First stop band for sound in a laminate of two layers

Longitudinal waves cross an infinite laminate of period 1, obeying −(p u′)′ = λ w u with λ = (2πν)². Its layers have thicknesses d = 0.7 and 0.3, moduli p = 5 and 5, and densities w = 1 and 12. Bound the frequencies ν₁ and ν₂ at the edges of the first gap.

Bounds are rounded outwards (lower ones down, upper ones up). Percentages come from the printed numbers, and those after “at least” are rounded down.

The edges are the two lowest antiperiodic eigenvalues λⱼ = 1/xⱼ, and by Hadamard's theorem the period's transfer matrix has (2 + tr T)/4 = Π(1 − λxⱼ). A layer with r = d/p, m = wd and φ² = λrm multiplies (u, pu′) by [[cos φ, r sin φ/φ], [−λm sin φ/φ, cos φ]]. The running product T is a power series with exact rational coefficients, shown here cut short and rounded:

through layer | r | m | T₁₁ | T₁₂ | T₂₁ | T₂₂
1 | 0.14 | 0.7 | 1 − 0.049λ + 0.00040017λ² | 0.14 − 0.0022867λ | −0.7λ + 0.011433λ² | 1 − 0.049λ + 0.00040017λ²
2 | 0.06 | 3.6 | 1 − 0.199λ + 0.0098342λ² | 0.2 − 0.022507λ | −4.3λ + 0.39303λ² | 1 − 0.661λ + 0.034012λ²

The full, unrounded product has
(2 + tr T)/4 ≈ 1 − 0.215 λ + 0.01096158 λ² − 0.0002211468 λ³ + 2.389152×10⁻⁶ λ⁴ − 1.606001×10⁻⁸ λ⁵ + …

The xⱼ are the Green's operator's eigenvalues, all positive, and Newton's identities give its traces sₙ = Σ xⱼⁿ:
s₁ = Σr Σm/4 = 0.2×4.3/4 = 0.215
s₂ ≈ 0.215 s₁ − 0.01096158 × 2 ≈ 0.02430184
s₃ ≈ 0.215 s₂ − 0.01096158 s₁ + 0.0002211468 × 3 ≈ 0.003531596
s₄ ≈ 0.215 s₃ − 0.01096158 s₂ + 0.0002211468 s₁ − 2.389152×10⁻⁶ × 4 ≈ 0.0005308965
s₅ ≈ 0.215 s₄ − 0.01096158 s₃ + 0.0002211468 s₂ − 2.389152×10⁻⁶ s₁ + 1.606001×10⁻⁸ × 5 ≈ 8.037178×10⁻⁵

Since x₁ ≤ s₁, ν₁ ≥ 0.343 (Lyapunov, Krein). The ratio sₙ/sₙ₋₁ bounds x₁ from below, being a weighted mean of the xⱼ. Likewise the roots of (s₃ − xs₂)(s₅ − xs₄) = (s₄ − xs₃)² are Ritz values, and bound x₁ and x₂ from below. From these s₂ to s₅, x² − 0.182197x + 0.00463129 ≈ 0, so x₁ ≥ 0.15165 and x₂ ≥ 0.0305. Each leaves less of s₅ for the other: x₁⁵ + x₂⁵ ≤ s₅, with x₂ ≤ x₁, gives x₁ ≤ 0.15171 and x₂ ≤ 0.0440. The exact traces confirm all four. Without rounding, in terms of ν = 1/(2π√x), and ending at other traces, against a true gap of about 0.4514 (uncertified, from the roots of 2 + tr T):

last trace | ν₁ | ν₂ | share of the gap proved
1 | ≥ 0.343 | ≥ 0.485 | none
2 | [0.403, 0.474] | ≥ 0.485 | 2.44%
3 | [0.4078, 0.4175] | ≥ 0.572 | 34.2%
4 | [0.4085, 0.4096] | [0.661, 1.226] | 55.7%
5 | [0.408624, 0.408683] | [0.771, 0.911] | 80.3%
6 | [0.4086341, 0.4086370] | [0.832, 0.870] | 93.8%
7 | [0.4086347, 0.4086349] | [0.8531, 0.8622] | 98.5%
8 | [0.4086347, 0.4086348] | [0.8584, 0.8606] | 99.6%
9 | [0.4086347, 0.4086348] | [0.85971, 0.86017] | 99.9%

Nine traces take 26 ms and forbid 0.4086348 < ν < 0.85971, a band 71% as wide as its central frequency. By their upper bounds, the two edges supply at least 70% and 15% of s₁, and 98% and 1.1% of s₃. The travel time is Σ√(rm) ≈ 0.313 + 0.465, so Bragg's condition gives ν ≈ 0.643, inside the gap.